Local energies of the spin-(1, ½) XX two-leg ladder

Each cell n ∈ ℤ has spins aₙ and bₙ of lengths 1 and ½ (ħ = 1), and

H = Σₙ [aˣₙaˣₙ₊₁ + aʸₙaʸₙ₊₁ + bˣₙbˣₙ₊₁ + bʸₙbʸₙ₊₁ + 1.5 (aˣₙbˣₙ + aʸₙbʸₙ)].

Bound the ground-state energy per cell, e, by Barta's inequality with Jastrow functions.

Bounds are rounded outwards (lower ones down, upper ones and ⟨H⟩ up). Gaps come from the printed bounds.

Turning a₁, b₂, a₃, b₄, … by π about z leaves no positive off-diagonal element. The ground state is then nonnegative, so for any ψ > 0, e is an average of the local energy Hψ/ψ per cell over configurations, and at least its minimum. For spins of length s and z component m, put ψ = φ Π √binomial(2s, s + m). A step from m to m ± 1 then contributes s ∓ m in place of a square root. A pattern lists the sites in the order a₁, b₁, a₂, … and repeats. In patterns, +, 0 and − are m = 1, 0 and −1.

For φ = 1 the local energy is 0 on +↑, −1.5 on +↓, −1.75 on 0↑, −1.25 on +↑+↓, −2.75 on +↑−↑, −2.625 on +↓0↑ and −4 on +↓−↑, and a search of all patterns finds nothing lower than −4.

For φ = Πₙ u^((aᶻₙ)²), lowering aᶻₙ and raising aᶻₙ₊₁ multiplies φ by u^(−2aᶻₙ + 2aᶻₙ₊₁ + 2); lowering bᶻₙ and raising bᶻₙ₊₁, by 1; lowering aᶻₙ and raising bᶻₙ, by u^(−2aᶻₙ + 1) (with the values before the move).

pattern | local energy | at u = 5/4
+↑ | 0 | 0.0000
+↓ | −1.5u⁻¹ | −1.2000
0↑ | −0.75u − u² | −2.5000
+↑+↓ | −0.5 − 0.75u⁻¹ | −1.1000
+↓0↑ | −1.5 − 0.75u⁻¹ − 0.375u | −2.5688
+↓−↑ | −0.5 − 2u⁻² − 1.5u⁻¹ | −2.9800
0↑0↓ | −0.5 − 0.75u − u² | −3.0000

Each piece of the local energy depends on at most three consecutive spins, so a configuration is a path through overlapping words, and the lowest is a cycle. The table shows a few, including the lowest from a search of them all, the pattern 0↑0↓, so e ≥ −3.

A matrix-product state of bond dimension 32 gives e ≤ −2.204. Each row below optimizes one factor for every product of z components of its type and of even degree. Distances count places in the order above. The factors printed above were simplified, so a row of the same type can do better. A gap is the distance to −2.204 as a fraction of |e| ≈ 2.204.

products | factors | e ≥ | gap | some lowest patterns | ⟨H⟩ in ψ | time
one site | 1 | −2.990 | 36% | +↓−↑, 0↑0↓ | −1.934 | 0.01 s
pairs, distance ≤ 1 | 3 | −2.613 | 19% | +↑−↓, +↓−↑, 0↑0↓ | −1.961 | 0.01 s
pairs, distance ≤ 2 | 5 | −2.363 | 7.2% | 0↑0↓, +↓0↓−↑0↑, +↓−↑0↑0↓ | −2.117 | 0.03 s
pairs, distance ≤ 3 | 7 | −2.319 | 5.2% | +↓−↑, +↓+↓−↑−↑, +↓0↑−↑0↓ | −2.134 | 0.08 s
pairs, distance ≤ 4 | 9 | −2.306 | 4.6% | +↓−↑, 0↑0↓, +↑+↑−↓−↓ | −2.147 | 0.3 s
degree ≤ 4, distance ≤ 2 | 9 | −2.360 | 7.1% | +↑−↓, 0↑0↓, +↓+↓−↑−↑ | −2.121 | 0.06 s
degree ≤ 4, distance ≤ 3 | 19 | −2.308 | 4.7% | 0↑0↓, +↓0↑−↑0↓, +↓0↓−↑0↑ | −2.137 | 0.4 s

So local energies and that state give −2.306 ≤ e ≤ −2.204. The lower bound comes from the optimized factors of the row “pairs, distance ≤ 4”, by a separate certificate that is not printed. For comparison, locally translation-invariant density matrices on seven spins give e ≥ −2.261 (1 s), a gap of 0.057, which is 1.8 times narrower than the 0.102 of local energies. Altogether, with those density matrices, −2.261 ≤ e ≤ −2.204.